Uncertainty principles compared for a quadratic-plus-cubic potential in two dimensions

(a) A particle in two dimensions has H = −∇² + V with V = r³/2 + 9r² (ħ²/2m = 1). E₀ is its lowest energy with angular momentum ℓ = 2. Find which inequalities for the kinetic energy T bound E₀, and how well.
(b) As in (a), with V = 2r³ + 9r².
(c) As in (a), with V = 4r³ + 9r².

Bounds are rounded outwards (lower ones down, upper ones up). Gaps and percentages come from the rounded numbers as printed.

(a) Writing ψ = r²e^(2iθ)f(r) makes f a radial function in 6 dimensions, with ∇²f = f″ + 5f′/r and weight r⁵.

The radial field r^q has divergence (q + 5)r^(q − 1), so Cauchy–Schwarz gives 4T⟨r^(2q)⟩ ≥ (q + 5)²⟨r^(q − 1)⟩². The power means ⟨r^k⟩^(1/k) grow with k.

Hardy, q = −1. T ≥ 4⟨1/r²⟩, so H ≥ U = r³/2 + 9r² + 4/r², and
  r²(U − 304/25) = r⁵/2 + 9r⁴ − 304r²/25 + 4 = (r − 4/5)²(r³/2 + 49r²/5 + 384r/25 + 768/125) + 212/3125 ≥ 0
gives E₀ ≥ 304/25 = 12.16.

Coulomb, q = 0. With s = 1/⟨1/r⟩, T ≥ 25/(4s²), while ⟨r³⟩ ≥ s³ and ⟨r²⟩ ≥ s². So ⟨H⟩ ≥ F = s³/2 + 9s² + 25/(4s²), and
  s²(F − 76/5) = s⁵/2 + 9s⁴ − 76s²/5 + 25/4 = s(s − 9/10)²(s²/2 + 99s/10 + 3483/200) + (1016/125)(s − 7/8)² + 2357s/20000 + 27/1000 ≥ 0
gives E₀ ≥ 76/5 = 15.2.

Heisenberg, q = 1. With s = √⟨r²⟩, T ≥ 9/s², while ⟨r³⟩ ≥ s³ and ⟨r²⟩ = s². So ⟨H⟩ ≥ F = s³/2 + 9s² + 9/s², and
  s²(F − 147/8) = s⁵/2 + 9s⁴ − 147s²/8 + 9 = (s − 1)²(s³/2 + 10s² + 39s/2 + 9/2) + (49/8)(s − 6/7)² ≥ 0
gives E₀ ≥ 147/8 = 18.375.

Upper bound. The mean energy of any trial state is at least E₀. The state f = e^(−a²r²/2) has ⟨rⁿ⁺²⟩/⟨rⁿ⟩ = (n + 6)/(2a²) and ⟨r⟩ = 15√π/(16a), and kinetic energy 3a². So ⟨H⟩ = 3a² + 105√π/(64a³) + 27/a², which has a minimum near a = 1.77, and a = 71/40 gives E₀ ≤ 15123/1600 + 105000√π/357911 + 43200/5041 < 18.5416.

So 18.3750 ≤ E₀ ≤ 18.5416, a gap of 0.90% of the height above the bottom of the well. Numerically (uncertified) E₀ ≈ 18.54106. On the same scale the lower bounds 12.1600, 15.2000 and 18.3750 miss it by 34%, 18% and 0.90%, and the upper by 0.0029%.

(b) Hardy, q = −1. T ≥ 4⟨1/r²⟩, so H ≥ U = 2r³ + 9r² + 4/r², and
  r²(U − 103/8) = 2r⁵ + 9r⁴ − 103r²/8 + 4 = (r − 3/4)²(2r³ + 12r² + 135r/8 + 359/128) + (369/128)(r − 11/12)² ≥ 0
gives E₀ ≥ 103/8 = 12.875.

Coulomb, q = 0. With s = 1/⟨1/r⟩, T ≥ 25/(4s²), while ⟨r³⟩ ≥ s³ and ⟨r²⟩ ≥ s². So ⟨H⟩ ≥ F = 2s³ + 9s² + 25/(4s²), and
  s²(F − 65/4) = 2s⁵ + 9s⁴ − 65s²/4 + 25/4 = (s − 5/6)²(2s³ + 37s²/3 + 115s/6 + 2015/816) + (34225/7344)(s − 73/74)² ≥ 0
gives E₀ ≥ 65/4 = 16.25.

Heisenberg, q = 1. With s = √⟨r²⟩, T ≥ 9/s², while ⟨r³⟩ ≥ s³ and ⟨r²⟩ = s². So ⟨H⟩ ≥ F = 2s³ + 9s² + 9/s², and
  s²(F − 197/10) = 2s⁵ + 9s⁴ − 197s²/10 + 9 = (s − 11/12)²(2s³ + 38s²/3 + 517s/24 + 2483/2160) + 8(s − 1)² + 337s/51840 + 10597/311040 ≥ 0
gives E₀ ≥ 197/10 = 19.7.

Upper bound. The state f = e^(−a²r²/2) has ⟨rⁿ⁺²⟩/⟨rⁿ⟩ = (n + 6)/(2a²) and ⟨r⟩ = 15√π/(16a), and kinetic energy 3a². So ⟨H⟩ = 3a² + 105√π/(16a³) + 27/a², which has a minimum near a = 1.87, and a = 15/8 gives E₀ ≤ 675/64 + 224√π/225 + 192/25 < 19.9915.

So 19.7000 ≤ E₀ ≤ 19.9915, a gap of 1.5% of the height above the bottom of the well. Numerically (uncertified) E₀ ≈ 19.98773. On the same scale the lower bounds 12.8750, 16.2500 and 19.7000 miss it by 36%, 19% and 1.4%, and the upper by 0.019%.

(c) Hardy, q = −1. T ≥ 4⟨1/r²⟩, so H ≥ U = 4r³ + 9r² + 4/r², and
  r²(U − 69/5) = 4r⁵ + 9r⁴ − 69r²/5 + 4 = (r − 3/4)²(4r³ + 15r² + 81r/4 + 11/80) + 8(r − 7/10)² + r/64 + 17/6400 ≥ 0
gives E₀ ≥ 69/5 = 13.8.

Coulomb, q = 0. With s = 1/⟨1/r⟩, T ≥ 25/(4s²), while ⟨r³⟩ ≥ s³ and ⟨r²⟩ ≥ s². So ⟨H⟩ ≥ F = 4s³ + 9s² + 25/(4s²), and
  s²(F − 35/2) = 4s⁵ + 9s⁴ − 35s²/2 + 25/4 = (s − 5/6)²(4s³ + 47s²/3 + 70s/3 + 20/21) + (7225/756)(s − 13/17)² ≥ 0
gives E₀ ≥ 35/2 = 17.5.

Heisenberg, q = 1. With s = √⟨r²⟩, T ≥ 9/s², while ⟨r³⟩ ≥ s³ and ⟨r²⟩ = s². So ⟨H⟩ ≥ F = 4s³ + 9s² + 9/s², and
  s²(F − 21) = 4s⁵ + 9s⁴ − 21s² + 9 = s(s − 7/8)²(4s² + 16s + 399/16) + (665/64)(s − 147/160)² + 75123/327680 ≥ 0
gives E₀ ≥ 21.

Upper bound. The state f = e^(−a²r²/2) has ⟨rⁿ⁺²⟩/⟨rⁿ⟩ = (n + 6)/(2a²) and ⟨r⟩ = 15√π/(16a), and kinetic energy 3a². So ⟨H⟩ = 3a² + 105√π/(8a³) + 27/a², which has a minimum near a = 1.97, and a = 39/20 gives E₀ ≤ 4563/400 + 35000√π/19773 + 1200/169 < 21.646.

So 21.000 ≤ E₀ ≤ 21.646, a gap of 3.0% of the height above the bottom of the well. Numerically (uncertified) E₀ ≈ 21.6356. On the same scale the lower bounds 13.800, 17.500 and 21.000 miss it by 36%, 19% and 2.9%, and the upper by 0.048%.